Lowest level of a pentomino with hard, free and attractive walls

A B ·
C D E

In the union of these 5 unit squares, a particle has the energy ∫|∇ψ|² + ∮αψ², so that ∂ψ/∂n + αψ = 0 on the boundary. Here α = −2 along the right of B; α = 0 (free, or Neumann) along the bottom of CDE and the top of E; and α = ∞ (hard, ψ = 0) on every other wall. Bound the lowest eigenvalue λ, in the continuum, and decide its sign. Which shared edges matter most to the lower bound?

Bounds are rounded outwards (lower ones down, upper ones up). Gaps and losses come from the printed numbers.

Along a straight run of squares, the energy per unit probability is at least the lowest level of an interval with the same length and end coefficients.

direction | runs | length | α at the ends | level ≥
along x | AB | 2 | −2, ∞ | −3.995
along x | CDE | 3 | ∞, ∞ | 1.096
along y | AC, BD | 2 | 0, ∞ | 0.616
along y | E | 1 | 0, 0 | 0

No square's two runs are cheaper than A's, so slicing gives λ ≥ −3.379.

From above, try a piecewise bilinear ψ with these corner values:

 0  0  0  ·
 0  9 17  0
 0 13 14  0

Summed over A to E, ∫|∇ψ|² = (324 + 1174 + 766 + 172 + 1464)/6 = 650 and ∫ψ² = (324 + 2092 + 1468 + 6394 + 2892)/36 = 2195/6. The integral of ψ² is 289/3 where α = −2. So λ ≤ 2744/2195 ≤ 1.251.

Hersch's method gives each shared edge its own number p, and adds p∫ψ² over that edge to the energy on one side and −p∫ψ² on the other, which changes nothing in total. Each square then separates into intervals with these Robin coefficients at their ends (α at walls), and λ is at least the lowest square's level. The table gives each interval's two coefficients and its ground state, with rounded constants and coordinates measured within the square, and adds up the exact levels, each rounded down.

square | x ends: ground state | y ends: ground state | level ≥
A | (∞, −1.2): sinh(0.790x) | (−0.7, ∞): sin(0.921(1−y)) | −0.625 + 0.847 = 0.222
B | (1.2, −2): cosh(2.02x + 0.68) | (1.1, ∞): sin(2.06(1−y)) | −4.073 + 4.247 = 0.174
C | (∞, −1.1): sinh(0.553x) | (0, 0.7): cos(0.751y) | −0.307 + 0.563 = 0.256
D | (1.1, 0.9): cos(1.30x − 0.70) | (0, −1.1): cosh(1.28y) | 1.701 − 1.647 = 0.054
E | (−0.9, ∞): sin(0.542(1−x)) | (0, 0): 1 | 0.294

Hence λ ≥ 0.054, set by D. Subdividing tightens this. Each row below uses the optimal p on its grid for the lower bound, and Rayleigh–Ritz with piecewise biquadratic functions for the upper one. The best trial state's kinetic energy is 3.54. Graded parts grow as 1:3:5:… from both ends.

parts per side | numbers p | functions | lower | upper | gap/kinetic energy | time
1 | 5 | 19 | 0.153 | 0.653 | 14% | 6 ms
2 equal | 30 | 79 | 0.351 | 0.564 | 6.0% | 10 ms
4 graded | 140 | 319 | 0.473 | 0.529 | 1.6% | 20 ms
8 graded | 600 | 1279 | 0.507 | 0.523 | 0.45% | 60 ms
16 graded | 2480 | 5119 | 0.5175 | 0.5213 | 0.11% | 0.2 s

The attraction is too weak to pull λ below zero, which the printed certificate is the first to prove.

The undivided squares give 0.1538 with optimal p. Here one edge at a time is held at p = 0, a plain Neumann cut, and the others are re-optimized.

edge | size of its best p | λ ≥ | loss
B–D | 1.08 | −1.4883 | 1.6421
D–E | 0.95 | −0.2130 | 0.3668
C–D | 1.13 | −0.2111 | 0.3649
A–B | 1.24 | 0.0788 | 0.0750
A–C | 0.67 | 0.1344 | 0.0194